Temple and Schur bounds for Fe₅ as a sulfide-bridged cubane with a dangling site

Sites 1, 2, 3 are Fe³⁺ (s = 5/2); sites 4, 5 are Fe²⁺ (s = 2). H = Σ J Sᵢ·Sⱼ over 7 bonds (model values, cm⁻¹):
J = 350 on 2–3
J = 330 on 1–2
J = 300 on 1–3
J = 130 on 4–5
J = 100 on 1–4, 2–4, 3–4
Bound E(S), the lowest energy of total spin S, and find the ground state's spin.

Bounds are rounded outwards (lower ones down, upper ones up), and the terms of Schur's sum are rounded up. Errors and differences come from the printed numbers.

With S(…) summing spins, H is H₀ = 300 S₁·S₃ + 330 S(1,3)·S₂ + 100 S(1,2,3,5)·S₄ plus V = 20 S₂·S₃ + 30 S₄·S₅. If S(1,3), S(1,2,3) and S(1,2,3,5) have spins a, b and c, H₀ has Kambe's levels ε = −15 a(a+1) + 165 b(b+1) − 50 c(c+1) + 50 S(S+1) − 4368.75. Piece by piece,
  20 S₂·S₃ ≥ −20×(5/2)×(5/2 + 1) = −175
  30 S₄·S₅ ≥ −30×2×(2 + 1) = −180
So V ≥ −175 − 180 = −355.

By Weyl, a sector's nth level is at least its nth ε − 355; ρ is this bound for n = 2. Its first Kambe state has ⟨H⟩ = η ≥ E, where each bond of V adds J × projection factors × the dot product of the groups it joins. V's squared elements w to other states follow from 6j symbols, and only nonzero ones are listed. Temple gives E ≥ η − Σw/(ρ − η) if η < ρ. The Schur complement gives E ≥ L if L < ρ and Σ w/(ε − 355 − L) ≤ η − L.

S = 1/2, 38 multiplets: (a, b, c) = (3, 1/2, 5/2) at ε = −4825, (2, 1/2, 5/2) at −4735, (3, 1/2, 3/2) at −4575, (2, 1/2, 3/2) at −4485, …
  η = −4825 + 20×(1/2)×(−10) + 30×(4/5)×(−7) = −5093, and ρ = −5090.
  To (2, 1/2, 5/2) at −4735: w = 20²×27/16 = 675
  To (3, 1/2, 3/2) at −4575: w = 30²×6/25 = 216
  Temple: E ≥ −5093 − 891/3 ≥ −5390.00, worse than Weyl's −5180.
  Schur: L = −5118.14 works, as 675/28.14 + 216/188.14 ≤ 23.988 + 1.149 = 25.137 ≤ 25.14.

S = 3/2, 70 multiplets: (a, b, c) = (3, 1/2, 5/2) at ε = −4675, (4, 3/2, 7/2) at −4650, (2, 1/2, 5/2) at −4585, (3, 3/2, 7/2) at −4530, …
  η = −4675 + 20×(1/2)×(−10) + 30×(4/5)×(−11/2) = −4907, and ρ = −5005.
  To (2, 1/2, 5/2) at −4585: w = 20²×27/16 = 675
  To (3, 1/2, 3/2) at −4425: w = 30²×21/25 = 756
  Temple fails, as η ≥ ρ.
  Schur: L = −5005.01 works, as 675/65.01 + 756/225.01 ≤ 10.384 + 3.36 = 13.744 ≤ 98.01. Only L < ρ stops L from rising, although V doesn't couple the first state to the second.

Diagonalization certifies −5099.2245 ≤ E(1/2) ≤ −5099.2244. Errors from that upper end, relative to η − E ≈ −5093 + 5099.2244 = 6.2244, with Schur and Ritz keeping the lowest Kambe states exactly:
  Weyl: ≥ −5180 (1298%)
  Temple: ≥ −5390.00 (4672%)
  1 state: ≥ −5118.14 (304%), ≤ −5093 (100%)
  2 states: ≥ −5099.64 (6.7%), ≤ −5098.38 (14%)
  3 states: ≥ −5099.249 (0.40%), ≤ −5099.173 (0.83%)
  5 states: ≥ −5099.2245 (<0.01%), ≤ −5099.2244 (<0.01%)
Second-order perturbation theory, −5093 − 675/90 − 216/250 ≈ −5101.36, is too low by 34% of η − E.

For other spins Weyl gives E(5/2) ≥ −4780 from (3, 1/2, 5/2), E(7/2) ≥ −4430 from (3, 1/2, 5/2), E(9/2) ≥ −3980 from (3, 1/2, 5/2), and no less for the rest. So S = 1/2 is lowest, by between −5005.01 + 5099.2244 = 94.2144 and −4907 + 5099.2245 = 192.2245 cm⁻¹.